Ground state of a quantum graph with one independent loop and five Dirichlet ends

The wires are AB, AC, AD, CD, DE, DF, EG, GH, GI, HJ, HK, JL, JM, KN, BO, BO, CO, EO, KO of length 1. On each, the Hamiltonian is −d²/dx². At an end marked O, ψ = 0. At the vertices A to N, ψ is continuous and its outgoing slopes add up to zero. Bound the lowest level λ₁.

Bounds are rounded outwards (lower ones down, upper ones up), and the tabulated energies are rounded up. Gaps come from the printed bounds.

The total length is 19, and cutting DF, GI, HJ, JL, JM or KN would isolate a part from O, so rearrangement onto an interval with one free end gives λ₁ ≥ π²/1444 ≥ 0.00683.

The torsion function w solves −w″ = 1. Its vertex values, named after the vertices, obey Σ(own − neighbour's)/ℓ = Σℓ/2, summed over a vertex's wires, of lengths ℓ:

6A − 2B − 2C − 2D = 3
−2A + 6B = 3
−2A + 6C − 2D = 3
−A − C + 4D − E − F = 2
−2D + 6E − 2G = 3
−2D + 2F = 1
−2E + 6G − 2H − 2I = 3
−2G + 6H − 2J − 2K = 3
−2G + 2I = 1
−2H + 6J − 2L − 2M = 3
−2H + 6K − 2N = 3
−2J + 2L = 1
−2J + 2M = 1
−2K + 2N = 1

So (A, B, C, D, E, F, G, H, I, J, K, L, M, N) = (1038, 484, 917, 1299, 1252, 1437, 2043, 2282, 2181, 2972, 1417, 3110, 3110, 1555)/276.

wire | ℓ | w, with x from the first end | maximum | ∫w | ∫w²
AB | 1 | 173/46 − 104x/69 − x²/2 | 173/46 at A | 2.84 | 8.41
AC | 1 | 173/46 + 17x/276 − x²/2 | 3.763 at x = 17/276 | 29/8 | 13.16
AD | 1 | 173/46 + 133x/92 − x²/2 | 4.707 at D | 4.32 | 18.71
CD | 1 | 917/276 + 130x/69 − x²/2 | 4.707 at D | 4.10 | 16.95
DE | 1 | 433/92 + 91x/276 − x²/2 | 4.761 at x = 91/276 | 4.70 | 22.14
DF | 1 | 433/92 + x − x²/2 | 5.207 at F | 5.04 | 25.42
EG | 1 | 313/69 + 929x/276 − x²/2 | 7.402 at G | 6.05 | 37.32
GH | 1 | 681/92 + 377x/276 − x²/2 | 8.268 at H | 7.92 | 62.77
GI | 1 | 681/92 + x − x²/2 | 7.902 at I | 7.74 | 59.86
HJ | 1 | 1141/138 + 3x − x²/2 | 10.77 at J | 9.60 | 92.71
HK | 1 | 1141/138 − 727x/276 − x²/2 | 8.268 at H | 6.78 | 46.85
JL | 1 | 743/69 + x − x²/2 | 11.268 at L | 11.10 | 123.26
JM | 1 | 743/69 + x − x²/2 | 11.268 at M | 11.10 | 123.26
KN | 1 | 1417/276 + x − x²/2 | 5.634 at N | 5.47 | 29.91
BO | 1 | 121/69 − 173x/138 − x²/2 | 1.754 at B | 0.96 | 1.18
BO | 1 | 121/69 − 173x/138 − x²/2 | 1.754 at B | 0.96 | 1.18
CO | 1 | 917/276 − 779x/276 − x²/2 | 3.322 at C | 1.74 | 3.96
EO | 1 | 313/69 − 557x/138 − x²/2 | 4.536 at E | 2.35 | 7.25
KO | 1 | 1417/276 − 1279x/276 − x²/2 | 5.134 at K | 2.65 | 9.22

For a positive function, the least value of −w″/w is a lower bound (Barta), so λ₁ ≥ 1/max w ≥ 0.08874. As a trial state, w gives λ₁ ≤ ∫w/∫w² ≈ 99.05/703.5, at most 0.1408.

A bound on λ₂ comes from the trace of the Green function. Between vertices it is the inverse R of the conductance matrix, and 276R has the lower triangle

A: 180
B: 60 112
C: 96 32 157
D: 108 36 99 189
E: 48 16 44 84 160
F: 108 36 99 189 84 465
G: 36 12 33 63 120 63 297
H: 24 8 22 42 80 42 198 316
I: 36 12 33 63 120 63 297 198 573
J: 24 8 22 42 80 42 198 316 198 592
K: 12 4 11 21 40 21 99 158 99 158 217
L: 24 8 22 42 80 42 198 316 198 592 158 868
M: 24 8 22 42 80 42 198 316 198 592 158 592 868
N: 12 4 11 21 40 21 99 158 99 158 217 158 158 493

Setting ψ = 0 at all vertices lowers no level, and reduces Σ1/λₙ by T = Σℓ(Rᵤᵤ + Rᵤᵥ + Rᵥᵥ)/3 = (352 + 433 + 477 + 445 + 433 + 843 + 577 + 811 + 1167 + 1224 + 691 + 2052 + 2052 + 927 + 112 + 112 + 157 + 160 + 217)/828 = 2207/138. It leaves the lowest levels π² and π². So 1/λ₁ ≤ T + 1/π², or λ₁ ≥ 0.06213, and 1/λ₂ ≤ T + 2/π² − 1/0.1408, or λ₂ ≥ 0.109. That fails to clear 0.1408.

Grounding one more vertex (ψ = 0 there) gives a lowest level of at most λ₂. The new torsion function peaks at 323/30 for A, 78/7 for B, 10.80 for C, 92/9 for D, 9 for E, 10.80 for F, 19/3 for G, 4.108 for H, 8.538 for I, 4.443 for J, 7.530 for K, 5.332 for L, 5.332 for M and 9.462 for N. With H grounded it has A = 495/158, B = 122/79, C = 217/79, D = 285/79, E = 193/79, F = 649/158, G = 351/158, I = 215/79, J = 5/2, K = 1, L = 3, M = 3, N = 3/2 and peaks at F, so Barta gives λ₂ ≥ 0.243.

The energy of w is 99.05/703.5 ≈ 0.1408, and its variance is 19/703.5 − 0.1408² ≈ 0.00718. Temple's bound is 0.1408 − 0.00718/(0.243 − 0.1408), so λ₁ ≥ 0.0705, no better than Barta's 0.08874. Each further step solves −v″ = w and replaces w by v. The table gives its energy and variance, and Temple's bound both with λ₂ ≥ 0.243 and with λ₂ ≥ 0.347, which an exact count of levels proves.

step | upper | variance | lower, with 0.243 | with 0.347 | smaller gap/upper | time so far
1 | 0.1408 | 0.00718 | 0.0705 | 0.1059 | 25% | <1 ms
2 | 0.12654 | 0.000459 | 0.1225 | 0.1244 | 1.7% | 3 ms
3 | 0.12478 | 5.8×10⁻⁵ | 0.12428 | 0.12451 | 0.22% | 5 ms
4 | 0.12455073 | 7.432×10⁻⁶ | 0.124487 | 0.124517 | 0.027% | 8 ms